# Onsager's bound, improved by the squares of the random-phase approximation: the out-of-plane π electrons of the cation [CH+]=C=NN with its C1–C2 bond stretched to 1.65 Å

The cation C₂H₃N₂⁺ (SMILES [CH+]=C=NN, with its heavy atoms numbered from the left), with its C1–C2 bond stretched from 1.22 to 1.65 Å. Bond lengths in Å: C2–N3 1.28; N3–N4 1.24. We keep 4 electrons in 4 localized RHF/6-31G* orbitals, and freeze the other 24. Filled in the mean field: 1 = π(C2–N3), 2 = π(N3–N4). Empty: 3 = p(C1), 4 = π*(C2–N3–N4). The exchange integrals (pq|pq) listed below are rounded up, to keep the repulsion positive.

H = Σ h_pq E_pq + ½ Σ (pq|rs) (E_pq E_rs − δ_qr E_ps), where E_pq = a†_p↑ a_q↑ + a†_p↓ a_q↓. It is defined by these rounded integrals, in millihartree, with h_pq = h_qp and (pq|rs) = (qp|rs) = (rs|pq). Any others are zero.
h11 = −1758, h22 = −1886, h33 = −951, h44 = −1531, h12 = −159, h13 = 122, h14 = 116, h23 = −60, h24 = 12, h34 = −80
(11|11) = 483, (11|22) = 295, (11|33) = 275, (11|44) = 455, (22|22) = 577, (22|33) = 163, (22|44) = 413, (33|33) = 578, (33|44) = 223, (44|44) = 525
(12|12) = 23, (13|13) = 33, (14|14) = 125, (23|23) = 12, (24|24) = 92, (34|34) = 10
(11|12) = 10, (11|13) = −57, (11|14) = 19, (11|23) = 4, (11|24) = −78, (11|34) = −20, (22|12) = 25, (22|13) = −32, (22|14) = −76, (22|23) = 48, (22|24) = 95, (22|34) = 28, (33|12) = −24, (33|13) = 66, (33|14) = 49, (33|23) = −43, (33|24) = −28, (33|34) = −19, (44|12) = 40, (44|13) = −57, (44|14) = −69, (44|23) = 18, (44|24) = −54, (44|34) = 4
(12|13) = −5, (12|14) = −48, (12|23) = 1, (12|24) = −17, (12|34) = 9, (13|14) = −1, (13|23) = −12, (13|24) = 10, (13|34) = 3, (14|23) = −4, (14|24) = 8, (14|34) = −28, (23|24) = 19, (23|34) = 3, (24|34) = 11

Proved bounds are rounded outwards, the gaps between them come from the printed numbers, and a number after “at most” is rounded up. Means, estimates and other approximate numbers below are rounded one at a time, so a list of them can miss its exact total in the last digit, and one that shows as zero may just be small. The bounds and gains that are used to compare choices come from unrounded coefficients, so a proof with rounded ones can differ from them. Choices that are combined are tuned again together, so their gains do not simply add.

The aim is to bound the lowest energy E of 4 electrons from below, by writing H as nonnegative operators plus a one-electron operator. Write E12 for E_pq with p = 1 and q = 2, n1 = E11, T12 = E12 + E21 and |A|² = A†A.

## The repulsion as a sum of squares

Measure the densities from their mean-field values: δn1 = n1 − 2, δn2 = n2 − 2, δn3 = n3 and δn4 = n4. Let X_pq be δn_p for p = q and T_pq for p < q, and W = ½ Σ (pq|rs) X_pq X_rs, summed over p ≤ q and r ≤ s. Then H − W = Σ h_pq E_pq + J − S. Here J is the mean field's Hartree potential less its Hartree energy, and S = ½ Σ (pr|rq) E_pq is the self-interaction:
J = −3300 + 1556 n1 + 1744 n2 + 876 n3 + 1736 n4 + 70 T12 − 178 T13 − 114 T14 + 104 T23 + 34 T24 + 16 T34
S = 332 n1 + 352 n2 + 316.5 n3 + 376 n4 + 15.5 T12 − 9 T13 − 32 T14 + 5.5 T23 − 2 T24 + 1.5 T34

Completing the square in each X in turn (a Cholesky factorization) writes W as a sum of squares of Hermitian operators, whose weights are all positive: δn1 242, δn2 198, δn3 211, δn4 24, T12 4.9, T13 1.4, T14 5.6, T23 0.40, T24 0.77, T34 0.58. Dropping W, as Onsager did, leaves
H ≥ −3300 − 534 n1 − 494 n2 − 391.5 n3 − 171 n4 − 104.5 T12 − 47 T13 + 34 T14 + 38.5 T23 + 48 T24 − 65.5 T34
A one-electron operator is least when the lowest eigenvectors of its matrix are filled with two electrons each. Its eigenvalues, rounded down, are −627.6, −470.1, −347 and −146, so E ≥ −3300 − 2·627.6 − 2·470.1 = −5495.4. Here and below, weights and slacks are shown rounded, but the weights' signs and the bounds on the eigenvalues were checked in exact arithmetic.

## A trial state

H is small enough to diagonalize numerically, so we use the ground state and its energy to choose a short trial state, allowing up to seven configurations and 26 determinants in all. For an upper bound, mix these configurations, where |20↑↓⟩ means a†_1↑ a†_1↓ a†_3↑ a†_4↓ acting on the vacuum, and so on:
φ1 = |2200⟩
φ2 = |0202⟩
φ3 = |2002⟩
φ4 = |20↑↓⟩ − |20↓↑⟩
φ5 = |0220⟩
φ6 = |↑20↓⟩ − |↓20↑⟩
φ7 = |↑↓20⟩ − |↓↑20⟩
The determinant |2200⟩ has the energy −2·1758 − 2·1886 + 483 + 577 + 4·295 − 2·23 = −5094. By the Slater–Condon rules, the lower triangle of ⟨φi|H + 5094|φj⟩ is
φ1: 0
φ2: 125, 830
φ3: 92, 23, 1094
φ4: 38, 0, −230, 2228
φ5: 33, 10, 0, 0, 1203
φ6: 0, −176, 34, −2, 6, 982
φ7: 24, 0, 0, 16, −340, −6, 2550
Take ψ = 100 φ1 − 15 φ2 − 8 φ3 − 2 φ4 − 3 φ5 − 2 φ6 − φ7. Then ⟨ψ|H + 5094|ψ⟩ = −291373 and ⟨ψ|ψ⟩ = 10316, so E ≤ −5094 − 291373/10316 ≤ −5122.2.

## Where the slack is

Dropping W treats every X as if it could stay at zero. But in |2200⟩ a transition density T_ia, from an orbital i to an emptier orbital a, has ⟨T_ia²⟩ = n_i − n_a, so the loss should be near ½ Σ (n_i − n_a)(ia|ia) = 33 + 125 + 12 + 92 = 262. The bounds are in fact about 373.2 apart, of which ⟨W⟩ in ψ is 215.8, and 157.4 is the one-electron operator's mean in ψ above its minimum.

## Squares that nearly vanish on the ground state

The de-excitation E_ia gives zero on the mean-field state, so a square built around it wastes little. With a little T_ia added, w E_ia + c T_ia = (w + c) E_ia + c E_ai has the form of an annihilation operator of the random-phase approximation. For any C = Σ c_pq X_pq and w > 0,
|w E_ia + C|²/w = w E_ai E_ia + ½ (T_ia C + C T_ia) + C²/w + ½ [E_ai − E_ia, C].
The two middle terms come out of W. The commutator is a one-electron operator, by [E_pq, E_rs] = δ_qr E_ps − δ_ps E_rq. The first term has to be paid for by the gap between the two orbitals' levels, which are the coefficients of n_i and n_a in the bound on H above. The operator E_ai E_ia is at most 2, and vanishes if a is empty or i is full, so for any split w = u + v with u, v ≥ 0,
2u (2 − n_i) + 2v n_a − w E_ai E_ia ≥ 0.
Subtracting this from H raises level i by 2u and lowers level a by 2v. For an estimate take C = c T_ia alone. It uses up the term ½ K T_ia² of W, where K = (ia|ia), when c + c²/w = K/2, and its commutator c (n_a − n_i) then gains c for each electron that i has more than a. The levels meet when 2w + 2c reaches their gap Δ, which gives c = KΔ/(2K + 2Δ).

| excitation i → a | K | Δ | c | w | estimated gain |
| --- | --- | --- | --- | --- | --- |
| 1 → 3 | 33 | 142.5 | 13.4 | 58 | 27 |
| 1 → 4 | 125 | 363 | 46.5 | 135 | 93 |
| 2 → 3 | 12 | 102.5 | 5.4 | 46 | 11 |
| 2 → 4 | 92 | 323 | 36 | 126 | 72 |

Excitations that share an orbital have to share its distance from the Fermi level, so begin with the best set that share none, leaving out any that gains under a tenth as much as the largest. That is 1 → 4 and 2 → 3, for an estimated gain of 104. Once T_ia² is used up, W can stay positive only if its other terms with T_ia go too. So each further X_pq enters C with about (ia|pq)/(1 + 2c/w), less whatever any other squares already take of that coupling. Since all the levels have to fit around one Fermi level, we take w and its split into u and v from a numerical optimization of every coefficient, and then tune them to suit this rule for C.

For 1 → 4 take u = 0 and v = 18:
36 n4 − 18 E41E14 ≥ 0
|18 E14 + C14|²/18 ≥ 0, with C14 = 25.3 T14 + 5 δn1 − 19 δn2 + 12 δn3 − 18 δn4 − 12 T12 − 0.9 T23 + 2 T24 − 7 T34
½ [E41 − E14, C14] = −25.3 n1 + 25.3 n4 − T12 + 3.5 T13 + 11.5 T14 − 6 T24

For 2 → 3 take u = 4 and v = 0:
16 − 8 n2 − 4 E32E23 ≥ 0
|4 E23 + C23|²/4 ≥ 0, with C23 = 3 T23 + 2 δn1 + 17 δn2 − 16 δn3 + 6 δn4 − 5 T13 − 0.2 T14 + 7 T24 + T34
½ [E32 − E23, C23] = −3 n2 + 3 n3 + 2.5 T12 + 16.5 T23 − 0.5 T24 + 3.5 T34

Subtract all these nonnegative operators from H. An exact Cholesky factorization confirms that what remains of W is still a sum of squares. Its terms in the T_ia² are roughly
10 T13² + 1.6 T14² + 0.71 T23² + 34 T24²
Dropping it leaves
H ≥ −3316 − 508.7 n1 − 483 n2 − 394.5 n3 − 232.3 n4 − 106 T12 − 50.5 T13 + 22.5 T14 + 22 T23 + 54.5 T24 − 69 T34
Its eigenvalues, rounded down, are −611, −462.5, −346.8 and −198.5, so E ≥ −3316 − 2·611 − 2·462.5 = −5463.

The lower bound is at most 340.8 below the upper bound. Evaluating each nonnegative part in ψ shows where that slack lies.

| part | slack |
| --- | --- |
| the bound on E41E14 | 1.3 |
| the square for 1 → 4 | 43.5 |
| the bound on E32E23 | 0.1 |
| the square for 2 → 3 | 36.3 |
| what remains of W | 82.2 |
| the one-electron part | 177.4 |

## What to add next

- A square for another excitation takes its exchange integral out of W, but competes for the same gaps.
- The bound on E_ai E_ia is loose when both electrons have moved from i to a. Squares of pair operators can put that slack to use. A plain square leaves a loss of K − 2c = K²/(K + Δ), which is roughly twice the pair's true correlation energy, so they should win back about half of that.
- Any sum q of the δn is an integer, so q(q + 1) ≥ 0 and q(q − 1) ≥ 0. Subtracting a multiple of the first spends some of W to lower those orbitals' levels, and of the second to raise them, which can leave more room for u and v.
- A leftover term in T_ia lets the one-electron part mix i and a without paying any repulsion. Centring the squares on another density adds that density's potential, which can cancel the term.

With every coefficient optimized numerically, the inequalities used so far would give about −5453.0. The table has a selection of candidates. The last column is how much each candidate would add to that, optimized in the same way (computed, not proved).

| candidate | evidence | gain |
| --- | --- | --- |
| a square for 1 → 3 | what remains of W's T13² term is 19 in ψ, and level 3 is now 114 above level 1 | 19.4 |
| a square for 2 → 4 | what remains of W's T24² term is 55 in ψ, and level 4 is now 251 above level 2 | 31.9 |
| pair squares for 1 → 4 | ½ K²/(K + Δ) ≈ 16.0 | 6.5 |
| pair squares for 2 → 3 | ½ K²/(K + Δ) ≈ 0.6 | 7.9 |
| a downward shift of levels 2 and 3 | now at −483 and −395 | 0.0 |
| an upward shift of levels 2 and 3 | now at −483 and −395 | 1.1 |
| new centres | T13 has the coefficient −51, and level 3 is now 114 above level 1 | 147.7 |

Go through the best candidates in order of gain, keeping each that still adds enough to those already kept, up to three now and two more in a second and last round. What counts as enough is set afresh in each round, from its best gain and the distance to the upper bound. Take new centres and a square for 2 → 4, for a bound of about −5261.6.

After that the others would add: a square for 1 → 3, 14.1; pair squares for 1 → 4, 10.5; pair squares for 2 → 3, 1.3; a downward shift of levels 2 and 3, 0.0; an upward shift of levels 2 and 3, 0.0. None of these is much more than a tenth of the distance to the upper bound, so stop there.

## The improved proof

Start again from Onsager's form of H, with new weights and with operators D in place of the C. The weights are found as before, and the D follow the same rule as the C. With that rule and the rounding, the proof can fall short of the optimized bound.

For 1 → 4 take u = 24 and v = 18:
96 − 48 n1 + 36 n4 − 42 E41E14 ≥ 0
|42 E14 + D14|²/42 ≥ 0, with D14 = 34.1 T14 + 8 δn1 − 30 δn2 + 18 δn3 − 25 δn4 − 18 T12 − T13 − 1.6 T23 + 1.7 T24 − 11 T34
½ [E41 − E14, D14] = −34.1 n1 + 34.1 n4 − 0.85 T12 + 5.5 T13 + 16.5 T14 − 9 T24 − 0.5 T34

For 2 → 3 take u = 3 and v = 3:
12 − 6 n2 + 6 n3 − 6 E32E23 ≥ 0
|6 E23 + D23|²/6 ≥ 0, with D23 = 2.9 T23 + 8 δn1 + 16 δn2 − 19 δn3 + 12 δn4 + T12 − 7 T13 − 0.2 T14 + 1.1 T24
½ [E32 − E23, D23] = −2.9 n2 + 2.9 n3 + 3.5 T12 + 0.5 T13 + 17.5 T23 + 0.55 T34

For 2 → 4 take u = 31 and v = 6:
124 − 62 n2 + 12 n4 − 37 E42E24 ≥ 0
|37 E24 + D24|²/37 ≥ 0, with D24 = 26.2 T24 − 34 δn1 + 38 δn2 − 9 δn3 − 23 δn4 − 7 T12 + 5 T13 + 1.5 T14 + 6.9 T23 + 5 T34
½ [E42 − E24, D24] = −26.2 n2 + 26.2 n4 − 0.75 T12 − 3.5 T14 − 2.5 T23 + 30.5 T24 + 3.45 T34

To recentre, replace each X by X − x in the D and in what remains of W, and each E_ia in its square by E_ia − x_ia/2. These squares stay nonnegative, and the commutators don't change. The x are tuned numerically along with the weights, and x_ia tends to have the opposite sign to the leftover coefficient of T_ia:
−0.18 for δn1, −0.18 for δn2, 0.2 for δn3, 0.18 for δn4, 0.36 for T12, 0.48 for T13, 0.06 for T14, −0.22 for T23, −0.1 for T24, 0.34 for T34
The old squares minus the new ones is linear in the X, and joins the one-electron part. It is Σ (pq|rs) x_pq (X_rs − ½ x_rs) + ½ Σ w x_ia (T_ia − ½ x_ia). That comes to
164.3303 − 25.64 n1 − 71.48 n2 + 108.68 n3 − 31.44 n4 + 3.64 T12 + 35.6 T13 − 10.8 T14 − 24.54 T23 − 30.71 T24 + 0.12 T34

Subtract all these nonnegative operators from H. An exact Cholesky factorization confirms that what remains of W is still a sum of squares. Its terms in the T_ia² are roughly
7.6 T13² + 0.65 T14² + 0.35 T23² + 0.98 T24²
Dropping it leaves
H ≥ −3367.6697 − 477.54 n1 − 468.38 n2 − 291.72 n3 − 310.74 n4 − 102.76 T12 − 17.4 T13 + 10.2 T14 − 1.04 T23 − 4.21 T24 − 68.88 T34
Its eigenvalues, rounded down, are −576.5, −371.8, −370.6 and −229.6, so E ≥ −3367.6697 − 2·576.5 − 2·371.8 = −5264.2697.

The lower bound is at most 142.1 below the upper bound. Evaluating each nonnegative part in ψ shows where that slack lies.

| part | slack |
| --- | --- |
| the bound on E41E14 | 2.4 |
| the square for 1 → 4 | 27.8 |
| the bound on E32E23 | 0.1 |
| the square for 2 → 3 | 36.7 |
| the bound on E42E24 | 1.1 |
| the square for 2 → 4 | 32.1 |
| what remains of W | 28.4 |
| the one-electron part | 13.6 |
| rounding of the total and of the rows above | −0.1 |

## Result

So, rounding outwards, −5264.3 ≤ E ≤ −5122.2 is proved for this Hamiltonian. The window is 142.1 millihartree wide, against the 28.2 by which the upper bound lies below the mean-field determinant. Diagonalizing in floating point gives E ≈ −5124.0, which isn't part of the proof.

# The same method for the π electrons of the cation [CH+]=C=NN with its C1–C2 bond stretched to 1.95 Å

The cation C₂H₃N₂⁺ (SMILES [CH+]=C=NN, with its heavy atoms numbered from the left), with its C1–C2 bond stretched from 1.22 to 1.95 Å. Bond lengths in Å: C2–N3 1.28; N3–N4 1.24. We keep 4 electrons in 4 localized RHF/6-31G* orbitals, and freeze the other 24. Filled in the mean field: 1 = π(C2–N3), 2 = p(N4). Empty: 3 = p(C1), 4 = π*(C2–N3–N4). The exchange integrals (pq|pq) listed below are rounded up, to keep the repulsion positive.

H = Σ h_pq E_pq + ½ Σ (pq|rs) (E_pq E_rs − δ_qr E_ps), where E_pq = a†_p↑ a_q↑ + a†_p↓ a_q↓. It is defined by these rounded integrals, in millihartree, with h_pq = h_qp and (pq|rs) = (qp|rs) = (rs|pq). Any others are zero.
h11 = −1811, h22 = −1903, h33 = −826, h44 = −1546, h12 = −160, h13 = 74, h14 = 134, h23 = −43, h24 = 4, h34 = −50
(11|11) = 505, (11|22) = 304, (11|33) = 220, (11|44) = 477, (22|22) = 590, (22|33) = 139, (22|44) = 397, (33|33) = 602, (33|44) = 195, (44|44) = 517
(12|12) = 23, (13|13) = 10, (14|14) = 137, (23|23) = 4, (24|24) = 84, (34|34) = 3
(11|12) = 8, (11|13) = −37, (11|14) = 4, (11|23) = 6, (11|24) = −79, (11|34) = −10, (22|12) = 24, (22|13) = −19, (22|14) = −74, (22|23) = 30, (22|24) = 102, (22|34) = 15, (33|12) = −16, (33|13) = 39, (33|14) = 41, (33|23) = −26, (33|24) = −24, (33|34) = −11, (44|12) = 31, (44|13) = −34, (44|14) = −63, (44|23) = 12, (44|24) = −51
(12|13) = −1, (12|14) = −51, (12|24) = −10, (12|34) = 5, (13|14) = −1, (13|23) = −4, (13|24) = 6, (13|34) = 1, (14|23) = −2, (14|24) = 2, (14|34) = −16, (23|24) = 10, (23|34) = 1, (24|34) = 7

The aim is to bound the lowest energy E of 4 electrons from below, by writing H as nonnegative operators plus a one-electron operator.

## The repulsion as a sum of squares

Measure the densities from their mean-field values: δn1 = n1 − 2, δn2 = n2 − 2, δn3 = n3 and δn4 = n4. Then H − W = Σ h_pq E_pq + J − S.
J = −3406 + 1618 n1 + 1788 n2 + 718 n3 + 1748 n4 + 64 T12 − 112 T13 − 140 T14 + 72 T23 + 46 T24 + 10 T34
S = 337.5 n1 + 350.5 n2 + 309.5 n3 + 370.5 n4 + 15 T12 − 7 T13 − 34 T14 + 5 T23 + 0.5 T24 − T34

Completing the square in each X in turn (a Cholesky factorization) writes W as a sum of squares of Hermitian operators, whose weights are all positive: δn1 253, δn2 203, δn3 253, δn4 18, T12 6.3, T13 0.57, T14 8.6, T23 0.041, T24 0.47, T34 0.12. Dropping W, as Onsager did, leaves
H ≥ −3406 − 530.5 n1 − 465.5 n2 − 417.5 n3 − 168.5 n4 − 111 T12 − 31 T13 + 28 T14 + 24 T23 + 49.5 T24 − 39 T34
Its eigenvalues, rounded down, are −619.9, −448.9, −358.2 and −155.2, so E ≥ −3406 − 2·619.9 − 2·448.9 = −5543.6.

## A trial state

H is small enough to diagonalize numerically, so we use the ground state and its energy to choose a short trial state, allowing up to seven configurations and 26 determinants in all. For an upper bound, mix these configurations, where |↑↓02⟩ means a†_1↑ a†_2↓ a†_4↑ a†_4↓ acting on the vacuum, and so on:
φ1 = |2200⟩
φ2 = |0202⟩
φ3 = |2002⟩
φ4 = |↑↓02⟩ − |↓↑02⟩
φ5 = |↑20↓⟩ − |↓20↑⟩
φ6 = |20↑↓⟩ − |20↓↑⟩
The determinant |2200⟩ has the energy −2·1811 − 2·1903 + 505 + 590 + 4·304 − 2·23 = −5163. By the Slater–Condon rules, the lower triangle of ⟨φi|H + 5163|φj⟩ is
φ1: 0
φ2: 137, 792
φ3: 84, 23, 1105
φ4: −4, −152, −184, 1456
φ5: 0, −134, 20, −156, 998
φ6: 20, 0, −138, 24, 0, 2238
Take ψ = 100 φ1 − 17 φ2 − 8 φ3 − 3 φ4 − 2 φ5 − φ6. Then ⟨ψ|H + 5163|ψ⟩ = −313346 and ⟨ψ|ψ⟩ = 10381, so E ≤ −5163 − 313346/10381 ≤ −5193.1.

## Where the slack is

Dropping W treats every X as if it could stay at zero. But in |2200⟩ a transition density T_ia, from an orbital i to an emptier orbital a, has ⟨T_ia²⟩ = n_i − n_a, so the loss should be near ½ Σ (n_i − n_a)(ia|ia) = 10 + 137 + 4 + 84 = 235. The bounds are in fact about 350.5 apart, of which ⟨W⟩ in ψ is 184.7, and 165.7 is the one-electron operator's mean in ψ above its minimum. Rounding accounts for the remaining 0.1.

## Squares that nearly vanish on the ground state

| excitation i → a | K | Δ | c | w | estimated gain |
| --- | --- | --- | --- | --- | --- |
| 1 → 3 | 10 | 113 | 4.6 | 52 | 9 |
| 1 → 4 | 137 | 362 | 49.7 | 131 | 99 |
| 2 → 3 | 4 | 48 | 2 | 22 | 4 |
| 2 → 4 | 84 | 297 | 32.7 | 116 | 65 |

Excitations that share an orbital have to share its distance from the Fermi level, so begin with the best set that share none, leaving out any that gains under a tenth as much as the largest. That is 1 → 4 alone, for an estimated gain of 99. Once T_ia² is used up, W can stay positive only if its other terms with T_ia go too. So each further X_pq enters C with about (ia|pq)/(1 + 2c/w), less whatever any other squares already take of that coupling.

For 1 → 4 take u = 0 and v = 30:
60 n4 − 30 E41E14 ≥ 0
|30 E14 + C14|²/30 ≥ 0, with C14 = 32.7 T14 + 1.3 δn1 − 23.2 δn2 + 12.9 δn3 − 19.8 δn4 − 16 T12 − 0.3 T13 − 0.6 T23 + 0.6 T24 − 5 T34
½ [E41 − E14, C14] = −32.7 n1 + 32.7 n4 − 0.3 T12 + 2.5 T13 + 10.55 T14 − 8 T24 − 0.15 T34

Subtract all these nonnegative operators from H. An exact Cholesky factorization confirms that what remains of W is still a sum of squares. Its terms in the T_ia² are roughly
5.0 T13² + 0.16 T14² + 2.0 T23² + 42 T24²
Dropping it leaves
H ≥ −3406 − 497.8 n1 − 465.5 n2 − 417.5 n3 − 261.2 n4 − 110.7 T12 − 33.5 T13 + 17.45 T14 + 24 T23 + 57.5 T24 − 38.85 T34
Its eigenvalues, rounded down, are −601.3, −453.1, −347.4 and −240.4, so E ≥ −3406 − 2·601.3 − 2·453.1 = −5514.8.

The lower bound is at most 321.7 below the upper bound.

| part | slack |
| --- | --- |
| the bound on E41E14 | 2.6 |
| the square for 1 → 4 | 35.9 |
| what remains of W | 88.8 |
| the one-electron part | 194.3 |
| rounding of the total and of the rows above | 0.1 |

## What to add next

With every coefficient optimized numerically, the inequalities used so far would give about −5508.3. The table has a selection of candidates. The last column is how much each candidate would add to that, optimized in the same way (computed, not proved).

| candidate | evidence | gain |
| --- | --- | --- |
| a square for 1 → 3 | what remains of W's T13² term is 10 in ψ, and level 3 is now 80 above level 1 | 18.6 |
| a square for 2 → 3 | what remains of W's T23² term is 4 in ψ, and level 3 is now 48 above level 2 | 10.2 |
| a square for 2 → 4 | what remains of W's T24² term is 69 in ψ, and level 4 is now 204 above level 2 | 26.0 |
| pair squares for 1 → 4 | ½ K²/(K + Δ) ≈ 18.8 | 8.7 |
| a downward shift of level 2 | now at −466 | 1.2 |
| an upward shift of level 3 | now at −418 | 22.1 |
| new centres | T24 has the coefficient 58, and level 4 is now 204 above level 2 | 156.0 |

Take new centres, for a bound of about −5352.3.

After that the others would add: a square for 1 → 3, 19.6; a square for 2 → 3, 9.2; a square for 2 → 4, 43.7; pair squares for 1 → 4, 10.8; a downward shift of level 2, 0.2; an upward shift of level 3, 1.8.

Take a square for 2 → 4 and a square for 1 → 3 as well, for a bound of about −5296.2.

## The improved proof

Start again from Onsager's form of H, with new weights and with operators D in place of the C.

For 1 → 4 take u = 18 and v = 27:
72 − 36 n1 + 54 n4 − 45 E41E14 ≥ 0
|45 E14 + D14|²/45 ≥ 0, with D14 = 37.3 T14 + 1.6 δn1 − 28.2 δn2 + 15.6 δn3 − 23.6 δn4 − 19.1 T12 − 0.3 T13 − 0.8 T23 + 0.5 T24 − 6 T34
½ [E41 − E14, D14] = −37.3 n1 + 37.3 n4 − 0.25 T12 + 3 T13 + 12.6 T14 − 9.55 T24 − 0.15 T34

For 2 → 4 take u = 19 and v = 12:
76 − 38 n2 + 24 n4 − 31 E42E24 ≥ 0
|31 E24 + D24|²/31 ≥ 0, with D24 = 23.7 T24 − 30.3 δn1 + 41.2 δn2 − 10.7 δn3 − 19.1 δn4 − 3.8 T12 + 2 T13 + 0.3 T14 + 4.1 T23 + 2.8 T34
½ [E42 − E24, D24] = −23.7 n2 + 23.7 n4 − 0.15 T12 − 1.9 T14 − 1.4 T23 + 30.15 T24 + 2.05 T34

For 1 → 3 take u = 4 and v = 4:
16 − 8 n1 + 8 n3 − 8 E31E13 ≥ 0
|8 E13 + D13|²/8 ≥ 0, with D13 = 3.3 T13 − 17.8 δn1 − 13.3 δn2 + 21.9 δn3 − 17.2 δn4 − 0.4 T12 − 0.1 T14 − 2.4 T23 + 0.5 T24 + 0.3 T34
½ [E31 − E13, D13] = −3.3 n1 + 3.3 n3 + 1.2 T12 − 19.85 T13 − 0.15 T14 − 0.2 T23 − 0.05 T34

To recentre, replace each X by X − x in the D and in what remains of W, and each E_ia in its square by E_ia − x_ia/2. The x are tuned numerically along with the weights, and x_ia tends to have the opposite sign to the leftover coefficient of T_ia:
−0.2 for δn1, −0.2 for δn2, 0.2 for δn3, 0.2 for δn4, 0.38 for T12, 0.22 for T13, 0.02 for T14, −0.44 for T23, −0.08 for T24, 0.36 for T34
The old squares minus the new ones is linear in the X, and joins the one-electron part. It is Σ (pq|rs) x_pq (X_rs − ½ x_rs) + ½ Σ w x_ia (T_ia − ½ x_ia). That comes to
197.8643 − 27.34 n1 − 84.1 n2 + 100.32 n3 − 30.56 n4 + 6.7 T12 + 16.52 T13 − 11.85 T14 − 13.12 T23 − 31.88 T24 − 1.32 T34

Subtract all these nonnegative operators from H. An exact Cholesky factorization confirms that what remains of W is still a sum of squares. Its terms in the T_ia² are roughly
0.21 T13² + 0.28 T14² + 0.72 T23² + 0.14 T24²
Dropping it leaves
H ≥ −3372.1357 − 473.24 n1 − 487.9 n2 − 328.48 n3 − 338.06 n4 − 105.1 T12 + 2.37 T13 + 5.6 T14 + 12.48 T23 − 2.98 T24 − 42.17 T34
Its eigenvalues, rounded down, are −586.5, −376.2, −375.4 and −289.7, so E ≥ −3372.1357 − 2·586.5 − 2·376.2 = −5297.5357.

The lower bound is at most 104.5 below the upper bound.

| part | slack |
| --- | --- |
| the bound on E41E14 | 3.4 |
| the square for 1 → 4 | 26.9 |
| the bound on E42E24 | 1.8 |
| the square for 2 → 4 | 33.3 |
| the bound on E31E13 | 0.5 |
| the square for 1 → 3 | 16.1 |
| what remains of W | 12.7 |
| the one-electron part | 9.6 |
| rounding of the total and of the rows above | 0.2 |

## Result

So, rounding outwards, −5297.6 ≤ E ≤ −5193.1 is proved for this Hamiltonian. The window is 104.5 millihartree wide, against the 30.1 by which the upper bound lies below the mean-field determinant. Diagonalizing in floating point gives E ≈ −5193.6, which isn't part of the proof.